Frustrating spins 1/2 on a polyhedron of 10 triangles and 4 quadrilaterals

All 11 sites have spin s = 1/2. H = Σ J Sᵢ·Sⱼ over 23 bonds:
J = 1 on 1–2, 1–4, 1–11, 2–3, 2–6, 2–7, 3–4, 4–5, 4–10, 5–9, 6–9, 7–11, 8–9, 8–11, 9–10, 10–11
J = x on 3–5, 3–6, 4–11, 5–6, 6–7, 6–8, 7–8
As x rises from 0, bound the first point x* at which the ground state's total spin changes.

Bounds are rounded outwards (lower ones down, upper ones up), and the intercepts and slopes of the states' lines are rounded up. Percentages come from the printed bounds.

Write H = A + xB. For x ≤ 0, Lieb–Mattis applies to the sublattices {1,3,5,6,7,8,10} and {2,4,9,11}, of spins 7×1/2 = 7/2 and 4×1/2 = 2, so S = 3/2. Let E be the lowest energy with S = 3/2, and F that of the other 5 sectors. Certified diagonalization (<0.1 s) gives, at x = 0:
S | multiplets | energy ≥ | slope ⟨B⟩ ≤
1/2 | 132 | −4.950 | 0.103
3/2 | 165 | −5.782 | 1.529
5/2 | 110 | −4.197 | 1.576
7/2 | 44 | −1.983 | 1.695
9/2 | 10 | 0.775 | 1.750
The one sector left out has energy ≥ 3.999.

Split B into solvable pieces, with S(…) summing spins:
  0.5 S(3,5,6)² ≥ 0.5×(1/2)×(3/2) = 0.375; likewise S(6,7,8)²
  S₄·S₁₁ ≥ −(1/2)×(1/2 + 1) = −0.75
Subtract the squares' s(s+1) terms, 3×0.75 = 2.25. So B ≥ 2×0.375 − 0.75 − 2.25 = −2.25. By Weyl, F ≥ −4.95 − 2.25x while E's state at x = 0 gives E ≤ −5.781 + 1.529x, so x* ≥ 0.831/3.779 ≥ 0.219.

E and F are concave, so they lie above their chords and below their states' lines ⟨A⟩ + x⟨B⟩. The spin holds while one of E's lines is under F's chords, and has changed once one of F's lines is under E's chords. A coarse scan first finds the spin changed at x = 0.5, so start there.
x = 0.5: E ≥ −5.052 with line −5.736 + 1.371x, and F ≥ −5.292 (S = 1/2) with line −4.864 − 0.853x.
  −5.736 + 1.371x minus F's chord is −0.786 at 0 and 0.2415 at 0.5, so x* ≥ 0.5×0.786/1.0275 ≥ 0.382.
  −4.864 − 0.853x minus E's chord is 0.918 at 0 and −0.2385 at 0.5, so x* ≤ 0.5×0.918/1.1565 ≤ 0.397.
x = 0.39: E ≥ −5.2052 with line −5.7579 + 1.4176x, and F ≥ −5.1982 (S = 1/2) with line −4.8685 − 0.8452x.
  [0, 0.39] is safe: at worst, at 0.39, −5.205 < −5.199.
  −5.7579 + 1.4176x minus F's chord is −0.006836 at 0.39 and 0.2429 at 0.5, so x* ≥ 0.39 + 0.11×0.006836/0.249736 ≥ 0.3930.
  −4.8685 − 0.8452x minus E's chord is 0.007072 at 0.39 and −0.2391 at 0.5, so x* ≤ 0.39 + 0.11×0.007072/0.246172 ≤ 0.3932.

So 0.3930 ≤ x* ≤ 0.3932. The width is 0.051% of the lower end, and Weyl's bound reached 56% of that end. To first order in x, S = 1/2 would cross at (−4.95 + 5.782)/(1.529 − 0.103) ≈ 0.583. Classical spins start to cant near 0.357. Further diagonalization finds a ground state with S = 1/2 at x = 0.394, 0.5, 1, 1.5, 2, 3, 5 and 10.